Lehmann's bounds on three ¹A₁ levels of Be₂H⁷⁺ (equilateral triangle, R = 0.8 bohr)

Two electrons move in the continuum around fixed nuclei: Be(1), Be(2) and H form an equilateral triangle of side R, where R = 0.8. In atomic units Ĥ = h₁ + h₂ + 1/r₁₂, with h = −∇²/2 − 4/r_Be(1) − 4/r_Be(2) − 1/r_H. Energies omit the nuclear repulsion, 2·4/0.8 + 16/0.8 = 30. The point group is C2v, with Be(1) at (0, 0.40, −0.08), Be(2) at (0, −0.40, −0.08) and H at (0, 0, 0.62). In the sector ¹A₁ (totally symmetric), the levels are E₀ ≤ E₁ ≤ …, with each multiplet counted once. Enclose the lowest few together.

Energy bounds are rounded outwards (lower ones and ρ down, upper ones up), and certified gaps are rounded up. Heights above E₀ and their percentages come from the printed bounds.

The states of h below −3.4 are counted by the eigenvalues above 1 of its Birman–Schwinger kernel. Expanding that in 1518 Sturmians, with a bound on the rest, shows that eigenvalue number 14 is at most 0.946, so there are only 13: 6×a₁ + 3×b₂ + 3×b₁ + a₂. Gaussian orbitals |i⟩ approximate those, and 4×a₁ + 2×b₂ + a₂ + 2×b₁ more allow for correlation. Bounds on their residuals prove h ≥ Σ eᵢ|i⟩⟨i| − 3.4(1 − P), where P projects on all 22. These are the main ones used below, with their radius about the centre of charge, their mean inverse distance from each kind of centre (which shows where they sit) and their e:

orbital | √⟨r²⟩ | ⟨1/r_Be(1)⟩ | ⟨1/r_H⟩ | e
1a₁ | 0.504 | 2.68 | 1.37 | −15.475
1b₂ | 0.597 | 2.83 | 1.21 | −12.440
2a₁ | 0.834 | 1.34 | 1.95 | −7.730
3a₁ | 1.2 | 1.09 | 0.87 | −5.860
4a₁ | 1.0 | 1.33 | 1.05 | −5.244
5a₁ | 1.4 | 0.84 | 0.94 | −4.123
6a₁ | 1.8 | 0.71 | 0.84 | −3.720

Without repulsion a configuration has its bare energy, the sum of its e. A state with an electron outside P is only known to lie above −15.475 − 3.4 = −18.875, a ceiling on every bound from these orbitals. Bazley's projection restores part of the repulsion: by Cauchy–Schwarz, 1/r₁₂ is at least the operator that is (Q r₁₂ Q)⁻¹ on a set Q of configurations and 0 elsewhere, so that replacement lowers every level.

Alone in Q, a configuration is lifted by 1/⟨r₁₂⟩, which is less than its true ⟨1/r₁₂⟩, while the others stay at their bare energies. The lowest few are:

sector | configuration | bare | ⟨r₁₂⟩ | bare + 1/⟨r₁₂⟩ | ⟨1/r₁₂⟩
¹A₁ | (1a₁)² | −15.475 − 15.475 = −30.950 | 0.6447 | −29.40 | 2.07
¹A₁ | (1b₂)² | −12.440 − 12.440 = −24.880 | 0.7480 | −23.54 | 1.97
¹A₁ | 1a₁ 2a₁ | −15.475 − 7.730 = −23.205 | 0.8618 | −22.04 | 1.49
¹A₁ | 1a₁ 3a₁ | −15.475 − 5.860 = −21.335 | 1.218 | −20.51 | 1.11
¹A₁ | 1a₁ 4a₁ | −15.475 − 5.244 = −20.719 | 1.047 | −19.76 | 1.32
¹A₁ | 1a₁ 5a₁ | −15.475 − 4.123 = −19.598 | 1.377 | −18.87 | 0.869
¹A₁ | 1a₁ 6a₁ | −15.475 − 3.720 = −19.195 | 1.777 | −18.63 | 0.743

That projection supplies a ρ ≤ Eₙ. Take the lowest n Ritz functions ψ of K correlated Gaussians, with upper bounds λ and residuals r = (Ĥ − λ)ψ. If their matrix of (Ĥ − x)(Ĥ − ρ) has k negative eigenvalues, then at least k levels lie between x and ρ, so Eₙ₋ₖ > x. That is Lehmann's bound. Even with half its kinetic energy, h is certified to stay above −24. So with T the electrons' kinetic energy and any s > 0, Ĥ + c ≥ (T + s)/2 for c = 48 + s/2. Dividing the product by Ĥ + c gives a weighted bound, in which (ρ + c)μ takes the place of ‖r‖² when x is near λ, for a certified μ ≥ 2⟨r|(T + s)⁻¹|r⟩. For comparison, "one by one" estimates the gap from applying that to single functions from the top down, each taking as its ρ the better of the result for the level above and Bazley's bound on it.

¹A₁ has 10·11/2 (a₁⊗a₁) + 5·6/2 (b₂⊗b₂) + 5·6/2 (b₁⊗b₁) + 2·3/2 (a₂⊗a₂) = 88 configurations. With Q made from the lowest orbitals:

orbitals | size of Q | E₀ ≥ | E₁ ≥ | E₂ ≥ | E₃ ≥
1 | 1 | −29.399 | −24.880 | −23.205 | −21.335
2 | 2 | −29.303 | −23.402 | −23.205 | −21.335
3 | 4 | −29.293 | −23.400 | −22.034 | −21.335
4 | 5 | −29.286 | −23.399 | −22.034 | −21.335
6 | 12 | −29.248 | −23.358 | −22.026 | −20.474
9 | 18 | −29.240 | −23.323 | −22.008 | −20.455
13 | 34 | −29.234 | −23.322 | −21.963 | −20.453
17 | 55 | −29.169 | −23.230 | −21.941 | −20.365
22 | 88 | −29.120 | −23.139 | −21.856 | −20.341

Take n = 3, ρ = −20.341, s = 10 and c = 53. In brackets is each Ritz value's gap to its weighted lower bound, with both rounded outwards:

K | λ₀ | λ₁ | λ₂ | seconds
12 | −28.911 (0.786) | −22.827 (4.303) | −21.608 (4.545) | 0.8
24 | −28.994 (0.161) | −22.944 (0.830) | −21.733 (1.874) | 2.0
48 | −29.007 (0.035) | −22.964 (0.147) | −21.777 (0.339) | 5.0
96 | −29.0106 (0.0052) | −22.969 (0.020) | −21.783 (0.063) | 14
192 | −29.01115 (0.00072) | −22.9695 (0.0031) | −21.7846 (0.0078) | 43
384 | −29.011210 (0.000076) | −22.96967 (0.00035) | −21.7847 (0.0012) | 170

At K = 384, the certified gaps compare with the estimates from the matrix's diagonal alone:

level | ‖r‖²/(ρ − λ) | unweighted gap | μ(ρ + c)/(ρ − λ) | weighted gap | one by one
E₀ | 1.51/8.670210 ≈ 0.17 | 0.18 | 1.99×10⁻⁵·32.659/8.670210 ≈ 7.5×10⁻⁵ | 0.000076 | 9.9×10⁻⁵
E₁ | 2.26/2.62867 ≈ 0.86 | 0.87 | 2.77×10⁻⁵·32.659/2.62867 ≈ 0.00034 | 0.00035 | 0.00073
E₂ | 1.35/1.4437 ≈ 0.94 | 0.94 | 4.88×10⁻⁵·32.659/1.4437 ≈ 0.0011 | 0.0012 | 0.0011

level | leading configurations (uncertified) | best enclosure | height above E₀
E₀ | (1a₁)² 98% | [−29.011286, −29.011210] | —
E₁ | (1b₂)² 96% | [−22.97002, −22.96967] | [6.041190, 6.041616] (±0.0035%)
E₂ | 1a₁ 2a₁ 97% | [−21.7859, −21.7847] | [7.225310, 7.226586] (±0.0088%)